Inner projections for two anyons with statistics parameter 1/4 in a trap, with inverse-quartic repulsion

Two anyons in a plane gain the phase exp(iπα), α = 1/4, on exchange, and their wavefunction vanishes at contact. They have H = ½(p₁² + p₂² + r₁² + r₂²) + V in oscillator units, with V = 20/r⁴ at distance r. E is the second level with relative angular momentum α and an unexcited centre of mass.

Bounds are rounded outwards (lower ones down, upper ones up). Gaps come from the printed numbers.

Write the state as f(r) times the free r^(1/4) exp(−r²/4). On f, H = 9/4 + K + V, and means ⟨…⟩ have the weight r^(3/2) exp(−r²/2). Here Krᵏ = k rᵏ − k(k + 1/2) rᵏ⁻², so Kr = −(3/2)/r + r, Kr² = −5 + 2r², Kr³ = −(21/2)r + 3r³ and Kr⁴ = −18r² + 4r⁴. Its levels are 0, 2, 4, 6, 8, … ⟨Krᵏ⟩ = 0 and ⟨r⟩ = μ = √2 Γ(7/4)/Γ(5/4) ≈ 1.433966 give ⟨r⁻¹⟩ = (2/3)μ, ⟨r²⟩ = 5/2, ⟨r³⟩ = (7/2)μ, ⟨r⁴⟩ = 45/4, ⟨r⁵⟩ = (77/4)μ, ⟨r⁶⟩ = 585/8, ⟨r⁷⟩ = (1155/8)μ, ⟨r⁸⟩ = 9945/16, ⟨r⁹⟩ = (21945/16)μ, ⟨r¹⁰⟩ = 208845/32, ⟨r¹¹⟩ = (504735/32)μ and ⟨r¹²⟩ = 5221125/64.

Schwarz's inequality gives V ≥ |g⟩⟨g|/⟨g²/V⟩ for any g. Choosing g = (K − ε)f makes this weaker repulsion solvable: it lifts as many of K's levels above ε as the quadratic form G = ⟨fg⟩ + ⟨g²/V⟩ has negative directions. Try f = 1 − (2/5)r², with Kf = 2 − (4/5)r² and 1/V = r⁴/20:
⟨f²⟩ = ⟨1 − (4/5)r² + (4/25)r⁴⟩ = 1 − 2 + 9/5 = 4/5
⟨r⁴f²⟩ = ⟨r⁴ − (4/5)r⁶ + (4/25)r⁸⟩ = 45/4 − 117/2 + 1989/20 = 261/5.
So G = (261/100)(ε − 2)² − (4/5)(ε − 2), negative from 2.000 to 2.307. Hence E − 9/4 ≥ 2.306.

At ε = 4.282, two of three levels must be lifted:
f = 1 − 0.494r − 0.0718r² + 0.0196r³ + 0.00651r⁴
g ≈ 0.741/r − 3.923 + 1.41551r + 0.0466676r² − 0.0251272r³ − 0.00183582r⁴ (used unrounded)
⟨fg⟩ ≈ −0.4451
⟨g²/V⟩ ≈ 0.2757;
f = 1 − 3.44r − 0.454r² + 5.79r³ − 1.85r⁴
g = 5.16/r − 2.012 − 49.50492r + 34.336028r² − 7.42278r³ + 0.5217r⁴
⟨fg⟩ ≈ −56.6564
⟨g²/V⟩ ≈ 56.6006.
G ≈ [[−0.1694, 0.00119], [0.00119, −0.0558]] is negative definite, so E − 9/4 ≥ 4.282. Bazley's projection on 2, 3, 4, 8 and 16 of K's eigenfunctions gives 4.000, 4.055, 4.117, 4.263 and 4.29229.

Building f from the first n of 1, r, r², …, with Rayleigh–Ritz in r, r², r³, …, encloses E − 9/4. Gaps are relative to V's shift of this level, about 2.29.
n | lower | upper | gap | time
3 | 3.99 | 7.38 | 148% | 10 ms
4 | 3.99 | 4.33 | 15% | 10 ms
6 | 4.287 | 4.304 | 0.74% | 20 ms
8 | 4.2920 | 4.2936 | 0.070% | 30 ms
12 | 4.29276 | 4.29295 | 0.0083% | 60 ms
16 | 4.292828 | 4.292858 | 0.0013% | 0.11 s
24 | 4.29284330 | 4.29284396 | 2.9×10⁻⁵% | 0.25 s
So 6.54284330 ≤ E ≤ 6.54284396.